A one-dimensional cluster ABC with contact forces

The real line holds one particle A of mass 2, one particle B of mass 9 and one particle C of mass 9. H = Σpᵢ²/2mᵢ + Σgᵢⱼδ(xᵢ − xⱼ) over three pairs (ħ = 1), where g(AB) = 0, g(AC) = −4 and g(BC) = −1. Is ABC stable, and where is the bottom E of its spectrum?

Decimal bounds, including those on the margin of stability, are rounded outwards (lower ones down, upper ones up). Percentages come from the printed bounds.

A pair of reduced mass μ has the cusp exp(−κ|x|), with κ = −μg: κ(AB) = 0 × 18/11 = 0, κ(AC) = 4 × 18/11 = 72/11 and κ(BC) = 1 × 9/2 = 9/2. So AC is bound at −½ × 72/11 × 4 = −144/11 and BC is bound at −½ × 9/2 × 1 = −9/4.

Hall–Post: the internal kinetic energy is the sum of the pairs' relative ones with weights (mᵢ + mⱼ)/20, and each weight divides that pair's energy. That gives E ≥ −(144/11)/(11/20) − (9/4)/(9/10) = −6365/242 ≥ −26.3017.

Barta: E is at least the least Hψ/ψ of any positive ψ. The product ψ of the three cusps cancels every δ, and decays in each gap at the rate a = Σκ of the pairs spanning it. With vᵢ = −∂ᵢ ln ψ/mᵢ, the three orderings up to reflection have
ordering | a | v | Hψ/ψ = −Σ½mv² | probability
ABC | 72/11, 243/22 | −36/11, −1/2, 27/22 | −1296/121 − 9/8 − 6561/968 = −819/44 | 11/54
ACB | 72/11, 9/2 | −36/11, 5/22, 1/2 | −1296/121 − 225/968 − 9/8 = −531/44 | 1/2
BAC | 9/2, 243/22 | −1/2, −36/11, 27/22 | −9/8 − 1296/121 − 6561/968 = −819/44 | 8/27
The least value, in ABC and BAC, proves E ≥ −819/44 ≥ −18.6137. The probabilities go as 1/Πa, and averaging gives E ≤ −675/44 ≤ −15.3409.

The v need not be a gradient. Squaring ∂ᵢ + mᵢvᵢ proves E ≥ −max Σ½mv² whenever the separation speeds of two neighbours, before and after their exchange, add up to at least −2g: 0 for AB, 8 for AC and 2 for BC. The optimum rounds to this, with v reversed and negated in mirror images.
ordering | v | Σ½mv²
ABC | −2.95, −0.48, 1.14 | 15.5875
ACB | −3.7, 0.22, 0.6 | 15.5278
BAC | −0.48, −2.95, 1.13 | 15.48535
In ACB, for instance, AC has 3.92 + 4.08 = 8 with CAB and CB has 0.38 + 1.62 = 2 with ABC. Hence E ≥ −15.5875.

For an upper bound, let the rate in a gap depend freely on the two groups that it separates: a = 6.9 for A–BC, 4.8 for B–AC and 10.7 for C–AB.
ordering | probability | v | Σ½mv² | contacts Σga
ABC | 0.2143 | −3.45, −19/45, 107/90 | 19.07 | −10.7
ACB | 0.4777 | −3.45, 7/30, 8/15 | 13.43 | −27.6 − 4.8 = −32.4
BAC | 0.3080 | −8/15, −2.95, 107/90 | 16.34 | −42.8
The unrounded entries give E ≤ −15.4198, and sums of 3, 8 and 24 such functions give −15.4410, −15.4624 and −15.4668 (0.65 s).

Against E ≤ −15.4668, relative gaps are 70% for Hall–Post, 20% for Barta and 0.40% for the unrounded v, whose bound is −15.5282 (8 ms). Uncertified, the optimum's multipliers (and the trial state) give probability 0.444 (0.462) to ACB, 0.321 (0.310) to BAC and 0.235 (0.228) to ABC, while ⟨δ⟩ is 2.78 (2.92) for AB, 6.56 (6.56) for AC and 4.81 (4.68) for BC.

Thresholds are −144/11 for B + AC, −9/4 for A + BC and 0 for C + AB. So ABC is stable, by at least 2.3758 and at most 2.4373, against B + AC.